Coupled CH₃ tops in 3,5-dimethylisoxazole

In 3,5-dimethylisoxazole (SMILES Cc1cc(C)on1), top 1 is a CH₃ on C and top 2 a CH₃ on C, with top 1 nearer to the N atom. Let φᵢ be top i's angle from the potential's minimum, right-handed about the bond that points out to it. With pᵢ = −i∂/∂φᵢ, yᵢ = 1 − cos 3φᵢ and sᵢ = sin 3φᵢ, the model on the torus is, in cm⁻¹,

H = 5.52p₁² + 5.53p₂² − 0.53p₁p₂ + 162y₁ + 115y₂ − 3y₁y₂ + s₁s₂.

The potential was fitted to MP2/def2-TZVP energies of relaxed structures (rms error 7 cm⁻¹), and the kinetic terms come from the moments of inertia; the rounded numbers define H. Each pᵢ is conserved modulo 3. Let E(σ₁,σ₂) be the lowest level with pᵢ ≡ σᵢ, and bound E(0,0), E(1,0), E(0,1), E(1,1) and E(1,−1) well enough to order them. All claims are about this model, not about experiment.

Bounds, including derived ones and the separated tops' levels, are rounded outwards (lower ones down, upper ones up), unless marked ≈. The percentage comes from the printed numbers.

First separate the tops, using −0.53p₁p₂ ≥ −0.265(p₁² + p₂²), −3y₁y₂ ≥ −1.5(y₁² + y₂²) and s₁s₂ ≥ −0.5(s₁² + s₂²), with y² = 2y − s². Then H ≥ h₁ + h₂, with h₁ = 5.255p₁² + 159y₁ + s₁² and h₂ = 5.265p₂² + 112y₂ + s₂². Plane waves with a bounded tail give their two lowest levels from below: h₁ has 58.46 and 168.596 for σ = 0, and 58.487 and 167.773 for σ = ±1; h₂ has 48.589 and 139.785 for σ = 0, and 48.696 and 137.204 for σ = ±1. The sum of the two tops' lowest levels bounds a sector's lowest level. The smaller sum with one top excited, β, bounds its next level.

sector | separable bound | β
(0,0) | 107.049 | 198.245
(1,0) | 107.076 | 198.272
(0,1) | 107.156 | 195.664
(1,1) | 107.183 | 195.691
(1,−1) | 107.183 | 195.691

Against the upper bound E(0,0) ≤ 110.029636 found below, this is 2.98 too low (2.7% of E(0,0), in 400 ms), whereas the product state closest to the last Ritz vector below gives E(0,0) ≤ 110.066, 0.036 higher. Switching on one coupling at a time (uncertified), −0.53p₁p₂ moves the level by −0.028 and leaves a slack of 2.5; −3y₁y₂ moves the level by −0.14 and leaves a slack of 0.24; s₁s₂ moves the level by −0.00043 and leaves a slack of 0.31.

In waves with pᵢ = σᵢ + 3kᵢ, the diagonal is the kinetic energy plus 274, and the elements for a step in (p₁, p₂) are −79.5 for ±(3, 0), −56 for ±(0, 3), −1 for ±(3, 3) and −0.5 for ±(3, −3). Keep |kᵢ| ≤ M. The Ritz vector's mean and variance, evaluated exactly, go into Temple's inequality with β. In the table it first beats the separable bound at M = 2, where it is 110.536 − 259.77/(198.245 − 110.536) ≈ 107.57 for E(0,0). Differences between sectors are taken before the levels' bounds are rounded.

M | E(0,0) | E(1,0) − E(0,0) | E(0,1) − E(0,0) | E(1,1) − E(1,−1) | time
1 | [74, 125] | [−52, 53] | [−54, 52] | [−60, 61] | 9 ms
2 | [107.5, 110.6] | [−3.8, 3.3] | [−3.4, 3.3] | [−4.7, 4.7] | 20 ms
3 | [109.973, 110.036] | [−0.09, 0.11] | [0.04, 0.19] | [−0.14, 0.14] | 30 ms
4 | [110.02918, 110.02967] | [0.0313, 0.0332] | [0.1235, 0.1247] | [−0.0015, 0.0014] | 50 ms
5 | [110.029633, 110.029636] | [0.032602, 0.032611] | [0.12413, 0.12415] | [−6.2×10⁻⁵, −4.8×10⁻⁵] | 80 ms
6 | [110.029635, 110.029636] | [0.032608, 0.032609] | [0.12414, 0.12415] | [−5.5160×10⁻⁵, −5.5131×10⁻⁵] | 100 ms

The sign of E(1,0) − E(0,0) is fixed at M = 4, the sign of E(0,1) − E(0,0) is fixed at M = 3 and the sign of E(1,1) − E(1,−1) is fixed at M = 5. The last row's bounds also put E(0,1) − E(1,0) in [0.091531, 0.091532] and E(1,1) − E(0,1) in [0.032558, 0.032559], so the order in 3,5-dimethylisoxazole is E(0,0) < E(1,0) < E(0,1) < E(1,1) < E(1,−1). The splitting E(1,0) − E(0,0) is 977.56 to 977.60 MHz. For independent tops the splittings would add; here the mean of E(1,±1) departs from that by an amount in [−2.24×10⁻⁵, −2.23×10⁻⁵]. Alone, and uncertified, −0.53p₁p₂ would make E(1,1) − E(1,−1) equal to −5.1×10⁻⁵, and s₁s₂ to −7.1×10⁻¹².

Gaps and ratios use the printed bounds unless stated. Intermediate decimals and uncertified values are each rounded from full precision. The conclusions use the row M = 6.